Delsarte–Yudin and Cohn–Woo three-point bounds for 24 particles on the sphere S² with the image-screened repulsion 1/r − 1/√(r² + 0.16)

N = 24 classical particles lie on the unit sphere in ℝ³, and r is the chord between two. The energy E sums 1/r − 1/√(r² + 0.16) over all 276 pairs, and E₀ is its minimum.

Bounds are rounded outwards (lower ones down, upper ones up). The percentages that pairs and triples leave or close come from the printed bounds.

Write 1/r − 1/√(r² + 0.16) as f(t), with t = x·y = 1 − r²/2. The zonal polynomials of S² are P₁ = t, P₂ = (3t² − 1)/2, P₃ = (5t³ − 3t)/2, P₄ = (35t⁴ − 30t² + 3)/8, P₅ = (63t⁵ − 70t³ + 15t)/8, P₆ = (231t⁶ − 315t⁴ + 105t² − 5)/16, P₇ = (429t⁷ − 693t⁵ + 315t³ − 35t)/16, … By the addition theorem, each structure factor S_k = 1 + (1/12) Σ_pairs P_k(t) is a sum of squares. For h = Σ c_k P_k,
E = 288 c₀ − 12 h(1) + Σ_pairs (f − h) + 12 Σ_(k≥1) c_k S_k,
so E₀ ≥ 288 c₀ − 12 h(1) if h ≤ f and c₁, c₂, … ≥ 0.

Where should h touch f? The uniform moments are ⟨t^j⟩ = 0, 1/3, 0, 1/5, 0, 1/7, 0, 1/9, … If S₁ to S_m vanished, a particle's 23 partners would have Σ t^j = 24⟨t^j⟩ − 1 = −1, 7, −1, 19/5, −1, 17/7, −1, 5/3, … up to j = m. Rule m, the Gauss or Radau quadrature for these sums, puts w partners at each root t of a polynomial. As f's derivatives are nonnegative, its Hermite interpolant there is an h ≤ f. Each has c_k ≥ 0, and proves E₀ ≥ 12 Σ w f. The last column is the rule's own 1 + Σ w P_(m+1)(t), which no real configuration can make negative. All entries are calculated from the unrounded t and w.
m | polynomial | t (w) | f(t) | lower bound | S_(m+1)
1 | 23t + 1 | −1/23 (23) | 0.02510 | 6.92 | −10
2 | (t + 1)(11t − 3) | −1 (5.71), 3/11 (17.29) | 0.009710, 0.04216 | 9.41 | −11
3 | 10t² + t − 3 | −3/5 (11.36), 1/2 (11.64) | 0.01347, 0.07152 | 11.82 | −7.0
4 | (t + 1)(15t² − 4t − 3) | −1 (2.5), −1/3 (11.57), 3/5 (8.93) | 0.009710, 0.01758, 0.09741 | 13.17 | −6.7
5 | 25t³ + 5t² − 13t − 1 | −0.792 (6.14), −0.076 (9.94), 0.668 (6.91) | 0.01141, 0.02402, 0.1256 | 14.127 | −4.2
6 | (t + 1)(35t³ − 5t² − 15t + 1) | −1 (1.33), −0.621 (7.07), 0.066 (8.64), 0.698 (5.95) | 0.009710, 0.01322, 0.02945, 0.1427 | 14.525 | −2.8
7 | 70t⁴ + 35t³ − 45t² − 15t + 3 | −0.891 (3.3), −0.465 (6.62), 0.146 (7.55), 0.710 (5.52) | 0.01054, 0.01533, 0.03348, 0.1508 | 14.6615 | 0.88
At m = 8, the rule has a root outside (−1, 1). Rule 7 has S₉ = 7.4, S₁₀ = 0.36, S₁₁ = −2.2, S₁₂ = 1.2, S₁₃ = −0.013. Imposing S_k ≥ 0 up to k = 24 gives 14.6889.

For an explicit h of degree 6, round the nodes to −1, −0.6, −0.6, 0.1, 0.1, 0.7, 0.7 (doubled where h is tangent). Calculated unrounded and shown to 5 decimals, f's divided differences are
order 0: 0.00971, 0.01347, 0.01347, 0.03107, 0.03107, 0.14392, 0.14392
order 1: 0.00941, 0.01233, 0.02514, 0.04966, 0.18808, 0.64234
order 2: 0.0073, 0.0183, 0.03502, 0.2307, 0.75711
order 3: 0.01, 0.02388, 0.15052, 0.87735
order 4: 0.01262, 0.09741, 0.5591
order 5: 0.04988, 0.35514
order 6: 0.17957
h = 0.00971 + 0.00941(t + 1) + 0.0073(t + 1)(t + 0.6) + 0.01(t + 1)(t + 0.6)² + 0.01262(t + 1)(t + 0.6)²(t − 0.1) + 0.04988(t + 1)(t + 0.6)²(t − 0.1)² + 0.17957(t + 1)(t + 0.6)²(t − 0.1)²(t − 0.7)
= 0.02637 + 0.04419t + 0.03078t² − 0.0366t³ + 0.06389t⁴ + 0.28332t⁵ + 0.17957t⁶
= 0.07506 + 0.14365 P₁ + 0.14254 P₂ + 0.11128 P₃ + 0.07057 P₄ + 0.03598 P₅ + 0.01244 P₆.
Here f − h = (t + 1)(t + 0.6)²(t − 0.1)²(t − 0.7)² f⁽⁷⁾(ξ)/5040 ≥ 0, h(1) = 0.59152 and E₀ ≥ 14.51.

Could real particles follow rule 7? Call its shells A, B, C, D. The polynomials ℓ_a = Σ ℓ_ak P_k that are 1 on shell a and 0 on the others are 0.1163 − 0.432 P₁ + 0.3686 P₂ − 0.5656 P₃, 0.3397 − 0.1935 P₁ + 0.0765 P₂ + 1.3084 P₃, 0.2211 − 0.1432 P₁ − 1.2044 P₂ − 1.1193 P₃, 0.3229 + 0.7687 P₁ + 0.7594 P₂ + 0.3765 P₃. Sums of their products would be uniform averages, so a pair in shell c, at t, would carry 24 Σ ℓ_ak ℓ_bk P_k(t)/n_k − ℓ_a(1)δ_bc − ℓ_b(1)δ_ac triangles with the other sides a and b, where n_k = 1, 3, 5, 7 counts harmonics. The table uses the unrounded t and ℓ, and takes each triangle on one of its sides.
ab on c | Gram determinant | count
AA on A | −2.796 | −0.003
AB on A | −1.542 | 0.01
AC on A | −0.378 | 0.013
AD on A | 0.036 | 2.284
BB on A | −0.611 | −0.012
BC on A | 0.089 | 3.468
BD on A | 0.074 | 3.157
CC on A | 0.126 | 3.982
CD on A | −0.504 | 0.089
DD on A | −1.702 | −0.007
BB on B | 0.151 | 2.182
BC on B | 0.609 | 1.783
BD on B | 0.37 | 1.663
CC on B | 0.722 | 1.789
CD on B | 0.162 | 2.25
DD on B | −0.694 | 0.035
CC on C | 0.943 | 1.523
CD on C | 0.483 | 1.717
DD on C | 0.117 | 1.793
DD on D | 0.203 | 2.033
The count is negative for AA on A, BB on A and DD on A. The count is positive, although a negative determinant forbids the triangle, for AB on A, AC on A, CD on A and DD on B.

For three distinct particles x, y, z let u = x·y, v = x·z, p = y·z − uv and q = (1 − u²)(1 − v²). The zonal polynomials of the azimuths about x become Q₀ = 1, Q₁ = p, Q₂ = 2p² − q, Q₃ = 4p³ − 3pq, Q₄ = 8p⁴ − 8p²q + q², Q₅ = 16p⁵ − 20p³q + 5pq², … Averaged over triples, M_k[i, j] = 22⟨u^i v^j Q_k⟩ + ⟨u^(i+j) (1 − u²)^k⟩ is positive semidefinite, by the same addition theorem, and the Gram determinant requires q ≥ p². A semidefinite program adds this up to total degree D, and interval arithmetic verifies its bound.
D | moments | nearest shells t (w) with w > 0.06, uncertified | lower bound | seconds
14 | 146 | …, −0.62 (2.7), −0.42 (4.3), 0.06 (4.7), 0.25 (3.3), 0.71 (5.4) | 14.6891 | 5.5
16 | 203 | …, 0.04 (3.4), 0.2 (3.8), 0.36 (0.6), 0.71 (3.7), 0.73 (1.6) | 14.6974 | 13

The best of 1000 numerical descents has, numerically, the point group O and the same distances around every particle, with t from −0.962 to 0.740. Its verified energy gives 14.6974 ≤ E₀ ≤ 14.7523. Pairs alone leave 0.43% of the upper bound. Triples close 0.3% of that at D = 14 and 13.4% at D = 16, leaving 0.37%.

At D = 16 the gain over pairs (uncertified) falls to 94% without q ≥ p², 88% without M₀, 25% without M₁, 41% without M₂, 22% without M₃, 91% without M₄ and 94% without M₅. These tests don't cover the other constraints. S₁ to S₁₀ are 0, 0.00021, 0, 0.00024, 0, 0.0010, 0, 1.7, 5.7, 0.30 in the relaxed optimum (where 0 means under 10⁻⁴) and 0, 0, 0, 0.0070, 0, 0.027, 0, 2.4, 4.3, 0.77 in the trial. On the trial, the certificate's slack comes from penalized triangles (69%), the S_k (10%), M₅ (7%) and smaller terms (14%). No pair's slack can exceed the gap, so interval bounds on it show that a ground state has every r ≥ 0.41.